Stability against breakup of α μ⁻ μ⁻ e⁻

Four point charges move in continuous three-dimensional space, with H = Σ pᵢ²/2mᵢ + Σᵢ<ⱼ qᵢqⱼ/rᵢⱼ and ħ = 1. Particles 1 to 4 are α, μ⁻, μ⁻, e⁻, with charges +2, −1, −1, −1 and masses 7294.3, 206.77, 206.77, 1 in electron masses, so that energies are in hartree. Only Coulomb forces act, and nothing decays. E is the bottom of the spectrum, at zero total momentum, with identical particles symmetric in space. Labels such as 12 name groups of particles. Is there a bound state, and by how much?

All bounds are rounded outwards (lower ones down, upper ones up). Percentages come from the printed numbers and, except the first trial function's, are rounded down.

By the HVZ theorem the continuum starts at the lowest breakup into two fragments. A trial energy proves binding only against lower bounds on those. A fragment with no attraction counts as 0, and a pair with attraction −g/r and ν = 1/mᵢ + 1/mⱼ has −g²/(2ν). Triples are bounded below by a verified local energy (Barta) or by their pairs. Upper bounds come from Gaussians or from their own breakups. Rounded outwards:
12 (α μ⁻), 13: g = 2, ν = 1/7294.3 + 1/206.77, energy [−402.1407, −402.1406]
14 (α e⁻): g = 2, ν = 1/7294.3 + 1, energy [−1.9998, −1.9997]
123 (α μ⁻ μ⁻): [−584.3866, −583.0418], at least 44% below its pair 12
124 (α μ⁻ e⁻), 134: [−403.3946, −402.6403], at least 0.12% below its pair 12

The breakups, up to symmetry, are:
fragments | their charges | energy
123 + 4 | 0, −1 | [−584.3866, −583.0418]
124 + 3 | 0, −1 | [−403.3946, −402.6403]
12 + 34 | +1, −2 | [−402.1407, −402.1406]
14 + 23 | +1, −2 | [−1.9998, −1.9997]
234 + 1 | −3, +2 | 0
The lowest is 123 + 4.

A first trial function is exp(−Σ aᵢⱼrᵢⱼ²), with a₁₂ = a₁₃ = 31000, a₁₄ = 0.0076 and the rest zero. Its kinetic energy is (3/2)Σaν ≈ (3/2)(2 × 31000 × 0.004973 + 0.0076 × 1.000) ≈ 463. Each ⟨1/r⟩ is √(8/(πΩ)), where Ω is the pair's resistance in a network of conductances aᵢⱼ: Ω₁₂ = Ω₁₃ = 3.226×10⁻⁵, Ω₁₄ = 131.6, Ω₂₃ = 6.452×10⁻⁵, Ω₂₄ = Ω₃₄ = 131.6. The potential energy is −4 × 281.0 − 2 × 0.1391 + 198.7 + 2 × 0.1391 ≈ −925. The total, about −462, is 21% short of −584.3866.

Sums of such Gaussians, symmetrized and with every aᵢⱼ locally optimized as a random search adds terms, under a growing cap on their widths, give in ball arithmetic the upper bounds U. Margins are relative, and rounded down.
Gaussians | U | margin below −584.3866 | below −583.0418 (no proof) | seconds
1 | −516.11 | −11.7% | −11.5% | 0.1
3 | −575.17 | −1.58% | −1.36% | 0.5
8 | −582.19 | −0.376% | −0.147% | 1.5
20 | −583.0192 | −0.234% | −0.00388% | 3.3
60 | −583.0397 | −0.231% | −3.61×10⁻⁴% | 6.7
200 | −583.0415 | −0.231% | −5.15×10⁻⁵% | 22

The best U stays 3.0×10⁻⁴ above the fragments' upper bound, with ⟨r₂₄⟩ = 35 in the last trial state. So no binding is found, though these bounds don't exclude it. A separate splitting of H into triples gives E ≥ −590.5, so the binding energy is at most 7.46.